Casimir bounds for Mn₁₂ as a 12-site fragment of the face-centred cubic lattice

Sites 1, 2, 4, 7 are Mn²⁺ (s = 5/2); sites 3, 5, 8, 9, 10, 12 are Mn³⁺ (s = 2); sites 6, 11 are Mn⁴⁺ (s = 3/2). H = Σ J Sᵢ·Sⱼ over 16 bonds (model values, cm⁻¹):
J = −10 on 5–6, 6–10, 9–11, 11–12
J = −8 on 3–5, 5–9, 8–9
J = 4 on 1–3, 2–3, 2–5, 4–8, 4–9, 7–8
J = 3 on 1–2, 2–4, 4–7
Bound E₀, the lowest of its 3.2×10⁸ energies, by splitting H into solvable pieces.

Bounds are rounded outwards (lower ones down, upper ones up). Gaps, the slack and its shares come from the printed numbers.

If H is a sum of pieces, E₀ is at least the sum of their lowest eigenvalues. S(A) sums the spins on the sites A, so S(A)² = Σ s(s+1) + 2Σ Sᵢ·Sⱼ. Two such spins of sizes a and b, coupled to c (written a ⊗ b → c), have S(A)·S(B) = [c(c+1) − a(a+1) − b(b+1)]/2. Images are under (1 7)(2 4)(3 8)(5 9)(6 11)(10 12).

Minimizing each bond, E₀ ≥ −3×3×(5/2)×(5/2 + 1) − 6×4×2×(5/2 + 1) − 3×8×2×2 − 4×10×(3/2)×2 = −462.75. That would need S₂·S(1,3,4,5) = −2×8.75 − 2×7 = −31.5, below its minimum −25.

A star is a site with some of its neighbours. A linear program shares the couplings among stars:
  1.5 S₂·S(1,4,5) ≥ −1.5×(5/2)×(7 + 1) = −30; likewise S₄·S(2,7,9)
  1.5 S₂·S(1,5) ≥ −1.5×(5/2)×(9/2 + 1) = −20.625; likewise S₄·S(7,9)
  4 S₃·S(1,2) ≥ −4×2×(5 + 1) = −48; likewise S₈·S(4,7)
  S₂·S₅ ≥ −2×(5/2 + 1) = −7; likewise S₄·S₉
  −8 S₃·S₅ ≥ −8×2×2 = −32; likewise S₈·S₉
  −10 S₅·S₆ ≥ −10×2×(3/2) = −30; likewise S₉·S₁₁
  −8 S₅·S₉ ≥ −8×2×2 = −32
  −10 S₆·S₁₀ ≥ −10×(3/2)×2 = −30; likewise S₁₁·S₁₂
Pairs in several pieces get their full J: 2×1.5 = 3 on 1–2, 2–4; 2×1.5 + 1 = 4 on 2–5 (and pairs equivalent by symmetry). So E₀ ≥ −2×30 − 2×20.625 − 2×48 − 2×7 − 2×32 − 2×30 − 32 − 2×30 = −427.25. No weights do better: ⟨Sᵢ·Sⱼ⟩ = −6.75 on 1–2, 4–7; −7 on 1–3, 2–5, 4–9, 7–8; −5 on 2–3, 4–8; −6.25 on 2–4; 4 on 3–5, 5–9, 8–9; 3 on 5–6, 6–10, 9–11, 11–12 obeys all such inequalities at this energy. But it makes S(1,2,3)² = 23.5 + 2×(−6.75 − 7 − 5) = −14, below its minimum 0.

Adding triangles:
  1.5 S(1,2,3)² ≥ 0; likewise S(4,7,8)²
  1.5 S₂·S(4,5) ≥ −1.5×(5/2)×(9/2 + 1) = −20.625; likewise S₄·S(2,9)
  S₃·S(1,2) ≥ −2×(5 + 1) = −12; likewise S₈·S(4,7)
  2.5 S₂·S₅ ≥ −2.5×2×(5/2 + 1) = −17.5; likewise S₄·S₉
  −8 S₃·S₅ ≥ −8×2×2 = −32; likewise S₈·S₉
  −10 S₅·S₆ ≥ −10×2×(3/2) = −30; likewise S₉·S₁₁
  −8 S₅·S₉ ≥ −8×2×2 = −32
  −10 S₆·S₁₀ ≥ −10×(3/2)×2 = −30; likewise S₁₁·S₁₂
Pairs in several pieces get their full J: 3 + 1 = 4 on 1–3, 2–3; 2×1.5 = 3 on 2–4; 2.5 + 1.5 = 4 on 2–5 (and pairs equivalent by symmetry). Subtract the squares' s(s+1) terms, 6×8.75 + 3×6 = 70.5. So E₀ ≥ −2×20.625 − 2×12 − 2×17.5 − 2×32 − 2×30 − 32 − 2×30 − 70.5 = −386.75. Bicliques such as S(1,5)·S(2,3) gain nothing.

S(A)², S(B)² and S(A)·S(B) commute, so mixed pieces are solvable too, bonded or not:
  (3/2) S₂·S(1,3,4,5) + (135/388) S(1,3,4,5)² is least at 5/2 ⊗ 5 → 5/2: (3/2)×(−15) + (135/388)×30 = −1170/97 [2 images]
  −(135/194) S(2,5)·S(7,8,9) + (5/4) S(2,5)² + (21/388) S(7,8,9)² is least at 3/2 ⊗ 13/2 → 8: −(135/194)×(39/4) + (5/4)×(15/4) + (21/388)×(195/4) = 105/194 [2 images]
  −(78/97) S₅·S(1,3,9) + (135/388) S(1,3,9)² is least at 2 ⊗ 3/2 → 7/2: −(78/97)×3 + (135/388)×(15/4) = −1719/1552 [2 images]
  (5/2) S₃·S(1,2) + (3/4) S(1,2)² is least at 2 ⊗ 3 → 1: (5/2)×(−8) + (3/4)×12 = −11 [2 images]
  −8 S₃·S₅ ≥ −8×2×2 = −32; likewise S₈·S₉
  −10 S₅·S₆ ≥ −10×2×(3/2) = −30; likewise S₉·S₁₁
  −5 S₅·S₉ ≥ −5×2×2 = −20
  −10 S₆·S₁₀ ≥ −10×(3/2)×2 = −30; likewise S₁₁·S₁₂
Pairs in several pieces get their full J: 2×3/2 = 3 on 1–2, 2–4; 5/2 + 2×135/194 + 21/194 = 4 on 1–3; 135/194 − 135/194 = 0 on 1–4, 1–9, 2–8, 2–9, 3–9; 135/194 + 21/194 − 78/97 = 0 on 1–5; 5/2 + 3/2 = 4 on 2–3, 2–5; 135/194 + 21/194 − 78/97 − 8 = −8 on 3–5; −2×135/194 − 2×78/97 − 5 = −8 on 5–9 (and pairs equivalent by symmetry). Subtract the squares' s(s+1) terms, (1493/194)×(35/4) + (11/2)×6 = 77863/776. So E₀ ≥ −2×1170/97 + 2×105/194 − 2×1719/1552 − 2×11 − 2×32 − 2×30 − 20 − 2×30 − 77863/776 = −136419/388.

Any state's mean energy bounds E₀ from above. A collinear state with 3, 5, 6, 8…12 down frustrates 1–2, 2–4, 4–7 and gives −3×32 − 4×30 − 6×20 + 3×18.75 = −279.75. In a coupled state Sᵢ acts as gᵢS(A) (projection theorem), with g = 1 at first. Joining A to B adds the energy K times the product S(A)·S(B), where K = Σ J gᵢgⱼ over the bonds between them:
  Align S(1,4) to 5: g = 1/2.
  Align S(2,7) to 5: g = 1/2.
  Align S(3,5,6,8…12) to 15: g = 1/10 for s = 3/2 and 2/15 for s = 2, inner bonds −3×8×4 − 4×10×3 = −216.
  S(1,4) with S(2,7), 5 ⊗ 5 → 5: product (30 − 30 − 30)/2 = −15, K = 3×3×(1/2)×(1/2) = 2.25, energy −33.75; g scales by 1/2 and 1/2.
  S(1,2,4,7) with S(3,5,6,8…12), 5 ⊗ 15 → 10: product (110 − 30 − 240)/2 = −80, K = 6×4×(2/15)×(1/4) = 0.8, energy −64.
So E₀ ≤ −216 − 33.75 − 64 = −313.75, with S = 10.

method | certified E₀ | relative gap to −324.99
16 bonds | ≥ −462.75 | 42%
+ 56 stars | ≥ −427.25 | 31%
+ 4 triangles | ≥ −386.75 | 19%
+ 3 bicliques | ≥ −386.75 | 19%
15 pieces as above | ≥ −351.60 | 8.2%
best mixed pieces found on pairs, ≤ 6 connected sites, stars or bicliques (0.3 s) | ≥ −343.65 | 5.7%
SDP, ⟨O†O⟩ ≥ 0 for O linear in the spins (36 moments, <0.1 s) | ≥ −465.88 | 43%
SDP, O quadratic (1167 moments, 1 s) | ≥ −327.22 | 0.69%
collinear | ≤ −279.75 | 14%
coupled | ≤ −313.75 | 3.5%
matrix-product state (80 multiplets kept, S = 9, 2 s) | ≤ −324.99 | 0

Uncertified ⟨Sᵢ·Sⱼ⟩, averaged over images, in the matrix-product state (coupled state in brackets): −2.70 (−3.75) on 1–2, −3.48 (−2.67) on 1–3, −3.59 (−2.67) on 2–3, −4.32 (−3.75) on 2–4, −3.71 (−2.67) on 2–5, 3.92 (4.00) on 3–5, 2.96 (3.00) on 5–6, 3.46 (4.00) on 5–9, 2.99 (3.00) on 6–10. The last split's slack, −324.99 + 351.6 = 26.61, divides among its pieces by how far their means in that state (from unrounded correlations) exceed their minima:
piece | mean | minimum | share with images
−(135/194) S(2,5)·S(7,8,9) + 1.25 S(2,5)² + (21/388) S(7,8,9)² | 5.8 | 105/194 | 40%
2.5 S₃·S(1,2) + 0.75 S(1,2)² | −8.6 | −11 | 18%
1.5 S₂·S(1,3,4,5) + (135/388) S(1,3,4,5)² | −10.4 | −1170/97 | 12%
−(78/97) S₅·S(1,3,9) + (135/388) S(1,3,9)² | 0.5 | −1719/1552 | 12%
−5 S₅·S₉ | −17.3 | −20 | 10%
−8 S₃·S₅ | −31.35 | −32 | 5%
−10 S₅·S₆ | −29.64 | −30 | 3%
−10 S₆·S₁₀ | −29.93 | −30 | 1%
Rounding makes the shares total 101%.